Anticommutation bounds for the Ising–Dzyaloshinskii–Moriya model on a pair of butterflies sharing a wing tip

With Pauli matrices X, Y, Z on 7 sites, H is the sum of
3ZᵢZⱼ + XᵢYⱼ − YᵢXⱼ on i–j = 1–2, 1–3, 1–4, 2–3, 2–4, 4–5, 4–6, 5–6, 5–7, 6–7
Bound its lowest eigenvalue E₀.

Bounds, including those on the stars' eigenvalues, are rounded outwards (lower ones down, upper ones up). Percentages come from the printed bounds.

The 30 terms alone give E₀ ≥ −10×3 − 20×1 = −50. If strings P anticommute in pairs, (Σ cP)² = Σ c². Split H into such groups, and add up their minima:
  3Z₁Z₂ + X₁Y₃ − Y₂X₃ ≥ −√11
  X₁Y₂ − Y₁X₃ + 3Z₂Z₃ ≥ −√11
  −Y₁X₂ + 3Z₁Z₃ + X₁Y₄ ≥ −√11
  3Z₁Z₄ − Y₂X₄ − Y₄X₆ ≥ −√11
  −Y₁X₄ + 3Z₂Z₄ − Y₄X₅ ≥ −√11
  X₂Y₃ ≥ −1
  X₂Y₄ + 3Z₄Z₅ + X₄Y₆ ≥ −√11
  X₄Y₅ + 3Z₅Z₆ + X₅Y₇ ≥ −√11
  3Z₄Z₆ + X₆Y₇ ≥ −√10
  X₅Y₆ − Y₅X₇ + 3Z₆Z₇ ≥ −√11
  −Y₅X₆ + 3Z₅Z₇ − Y₆X₇ ≥ −√11
So E₀ ≥ −9×√11 − 1 − √10 ≥ −34.012.

Halving some terms between two groups does better:
  1.5Z₁Z₂ + 0.5X₁Y₃ − 0.5Y₂X₃ ≥ −√2.75
  1.5Z₁Z₂ − 0.5Y₁X₃ + 0.5X₂Y₃ ≥ −√2.75
  0.5X₁Y₂ + 1.5Z₁Z₃ + 0.5X₂Y₃ ≥ −√2.75
  0.5X₁Y₂ − 0.5Y₁X₃ + 1.5Z₂Z₃ ≥ −√2.75
  −0.5Y₁X₂ + 1.5Z₁Z₃ − 0.5Y₂X₃ ≥ −√2.75
  −0.5Y₁X₂ + 0.5X₁Y₃ + 1.5Z₂Z₃ ≥ −√2.75
  3Z₁Z₄ + X₄Y₅ − Y₄X₆ ≥ −√11
  X₁Y₄ − Y₂X₄ + 3Z₄Z₅ ≥ −√11
  −Y₁X₄ + X₂Y₄ + 3Z₄Z₆ ≥ −√11
  3Z₂Z₄ − Y₄X₅ + X₄Y₆ ≥ −√11
  1.5Z₅Z₆ + 0.5X₅Y₇ − 0.5Y₆X₇ ≥ −√2.75
  1.5Z₅Z₆ − 0.5Y₅X₇ + 0.5X₆Y₇ ≥ −√2.75
  0.5X₅Y₆ + 1.5Z₅Z₇ + 0.5X₆Y₇ ≥ −√2.75
  0.5X₅Y₆ − 0.5Y₅X₇ + 1.5Z₆Z₇ ≥ −√2.75
  −0.5Y₅X₆ + 1.5Z₅Z₇ − 0.5Y₆X₇ ≥ −√2.75
  −0.5Y₅X₆ + 0.5X₅Y₇ + 1.5Z₆Z₇ ≥ −√2.75
So E₀ ≥ −12×√2.75 − 4×√11 ≥ −33.167.

Or split H into stars, each with half of each of one site's bonds. Their lowest eigenvalues are at least −4.965 for {1,2,5,6}, −3.562 for {3,7} and −6.425 for {4}, so E₀ ≥ −33.409.

From above, take a stabilizer state with Z₁Z₃ = Z₁Z₄ = Z₂Z₃ = Z₄Z₅ = Z₄Z₆ = Z₅Z₇ = −1. Then Z₂Z₄ = Z₁Z₃·Z₁Z₄·Z₂Z₃ = −1, Z₆Z₇ = Z₄Z₅·Z₄Z₆·Z₅Z₇ = −1, Z₁Z₂ = Z₁Z₃·Z₂Z₃ = +1 (frustrated) and Z₅Z₆ = Z₄Z₅·Z₄Z₆ = +1 (frustrated). The other 20 terms average 0, as each anticommutes with one of these (X₁Y₂ with Z₁Z₃, Y₁X₂ with Z₁Z₃, X₁Y₃ with Z₁Z₄, Y₁X₃ with Z₁Z₄, X₁Y₄ with Z₁Z₃, Y₁X₄ with Z₁Z₃, X₂Y₃ with Z₁Z₃, Y₂X₃ with Z₁Z₃, …). So E₀ ≤ −8×3 + 2×3 = −18.

Diagonalization certifies −21.75227 ≤ E₀ ≤ −21.75226. Relative to that upper bound, the groups are 52% off, the stars 54% and the stabilizer state 17%. A moment bound minimizes ⟨H⟩ requiring only ⟨O†O⟩ ≥ 0, for O in the span of 1 and:
  the 21 single Paulis (105 moments after symmetry): E₀ ≥ −35.615, 64% off
  the 30 terms, knowing only which anticommute (Lovász): E₀ ≥ −32.889, 51% off
  the terms, with their true products (287 moments): E₀ ≥ −23.019, 5.8% off
  + all strings on a site or bond (1048 moments, 0.4 s): E₀ ≥ −22.123, 1.7% off
  + products of touching terms (2158 moments, 4 s): E₀ ≥ −21.7587, 0.030% off
  + products of any two terms (3465 moments, 30 s): E₀ ≥ −21.75228, <0.001% off

Uncertified means of each type of term:
term | Lovász | last relaxation | a ground state
ZZ | −0.912 | −0.472 | −0.472
XY | −0.276 | −0.379 | −0.379
YX | 0.276 | 0.379 | 0.379